Weighted Anderson clusters for a spin-(1, ½, ½, ½, ½) Heisenberg strip with five sites and one heptagon per cell

Each cell n ∈ ℤ has spins aₙ, bₙ, cₙ, dₙ and fₙ of lengths 1, ½, ½, ½ and ½ (ħ = 1), and

H = Σₙ [aₙ·bₙ + aₙ·cₙ + fₙ·bₙ₊₁ + bₙ·dₙ + dₙ·aₙ₊₁ + cₙ·fₙ].

Bound the ground-state energy per cell, e, by sharing each coupling among its copies in a finite cluster, equally and then optimally.

Gaps come from the printed, rounded bounds.

If the translates of K add up to H, then e is at least K's lowest level. All bounds are verified and rounded outwards. On the consecutive sites a₁, b₁, c₁, d₁, f₁, a₂, b₂ (written a₁…b₂), equal shares give

K = (1/2) (a₁·b₁ + a₂·b₂) + a₁·c₁ + f₁·b₂ + b₁·d₁ + d₁·a₂ + c₁·f₁.

The sectors of K begin at −3.5735 for total spin ½ (19 multiplets), −3.151 for 3/2 (24), −2.003 for 5/2 (16), 0.078 for 7/2 (6) and 2.25 for 9/2 (1). So e ≥ −3.574.

The lowest multiplet has ⟨a₁·b₁⟩ = −0.91 and ⟨a₂·b₂⟩ = −0.50. To first order, moving part of a positive coupling to a copy with a higher mean raises the level. Optimizing and rounding gives

K = 0.15 a₁·b₁ + 0.85 a₂·b₂ + a₁·c₁ + f₁·b₂ + b₁·d₁ + d₁·a₂ + c₁·f₁.

The sectors of K begin at −3.501 for total spin ½, −3.480 for 3/2, −2.080 for 5/2, −0.036 for 7/2 and 2.25 for 9/2. So e ≥ −3.501.

Matrix-product states of bond dimension χ give e ≤ −2.700 (χ = 2), −3.104 (χ = 4), −3.181 (χ = 8), −3.191 (χ = 16) and −3.192 (χ = 32 to 48). For 11 of the 26 clusters tried, picked by their results, the table has the lower bound with equal shares, that level's total spin, and the bound with optimized shares. A gap is the distance to −3.192 as a fraction of |e| ≈ 3.192.

cluster | spins | states | equal shares | total spin | gap | optimized | gap | time
b₁…c₂ | 7 | 192 | −3.893 | 0 | 22% | −3.893 | 22% | 0.01 s
c₁…d₂ | 7 | 192 | −3.882 | 0 | 22% | −3.882 | 22% | 0.01 s
d₁…f₂ | 7 | 192 | −3.544 | 1 | 11% | −3.544 | 11% | 0.01 s
a₁…b₂ | 7 | 288 | −3.574 | ½ | 12% | −3.501 | 9.7% | 0.03 s
f₁…a₃ | 7 | 288 | −3.604 | ½ | 13% | −3.604 | 13% | 0.01 s
a₁…c₂ | 8 | 576 | −3.566 | 0 | 12% | −3.422 | 7.2% | 0.05 s
f₁…c₃ | 9 | 1152 | −3.393 | ½ | 6.3% | −3.377 | 5.8% | 0.07 s
a₁…f₂ | 10 | 2304 | −3.580 | 1 | 12% | −3.346 | 4.8% | 0.2 s
c₁…c₃ | 11 | 4608 | −3.512 | ½ | 10% | −3.321 | 4.0% | 0.2 s
d₁…f₃ | 12 | 9216 | −3.405 | 1 | 6.7% | −3.298 | 3.3% | 0.4 s
c₁…f₃ | 13 | 18432 | −3.405 | ½ | 6.7% | −3.293 | 3.2% | 0.8 s

So −3.293 ≤ e ≤ −3.192. The lower bound comes from the row c₁…f₃, whose shares are listed below. The cluster b₁…c₂, which cuts a₁·b₁, a₁·c₁, f₀·b₁ on the left and b₂·d₂, c₂·f₂ on the right, leaves an optimized gap of 0.701, which is 2.3 times the 0.309 of a₁…b₂, which cuts f₀·b₁, d₀·a₁ on the left and a₂·c₂, b₂·d₂ on the right. On a₁…f₂ optimizing gains 0.234. With the rest kept equal, reweighting aₙ·bₙ alone recovers 75% of the unrounded gain; aₙ·cₙ alone, 12%; bₙ·dₙ alone, 10%; cₙ·fₙ alone, 15% (separate gains need not add up).

On c₁…f₃, the rounded shares below, listed from left to right, prove e ≥ −3.293. At the optimum, some state of the lowest level gives all copies of a term one mean. The means are uncertified.

term | copies' means at equal shares | new shares | common mean at the optimum | trial state
aₙ·bₙ | −0.77, −0.54 | 0.37, 0.63 | −0.645 | −0.488
aₙ·cₙ | −0.69, −0.81 | 0.6, 0.4 | −0.744 | −0.870
fₙ·bₙ₊₁ | −0.34, −0.27 | 0.2, 0.8 | −0.406 | −0.560
bₙ·dₙ | −0.12, −0.51 | 0.78, 0.22 | −0.251 | −0.155
dₙ·aₙ₊₁ | −0.91, −0.92 | 0.31, 0.69 | −0.863 | −0.906
cₙ·fₙ | −0.59, −0.46, −0.37 | 0.07, 0.75, 0.18 | −0.383 | −0.213

With coupling J on cₙ·fₙ, the cluster a₁…b₂ has these rounded best shares. The upper bounds use χ ≤ 16.

J | equal-share bound | shares of aₙ·bₙ | e ≥ | e ≤
0.25 | −3.496 | 0.1, 0.9 | −3.416 | −3.120
0.5 | −3.504 | 0.1, 0.9 | −3.416 | −3.126
1.5 | −3.731 | 0.25, 0.75 | −3.697 | −3.487
2 | −3.969 | 0.4, 0.6 | −3.962 | −3.814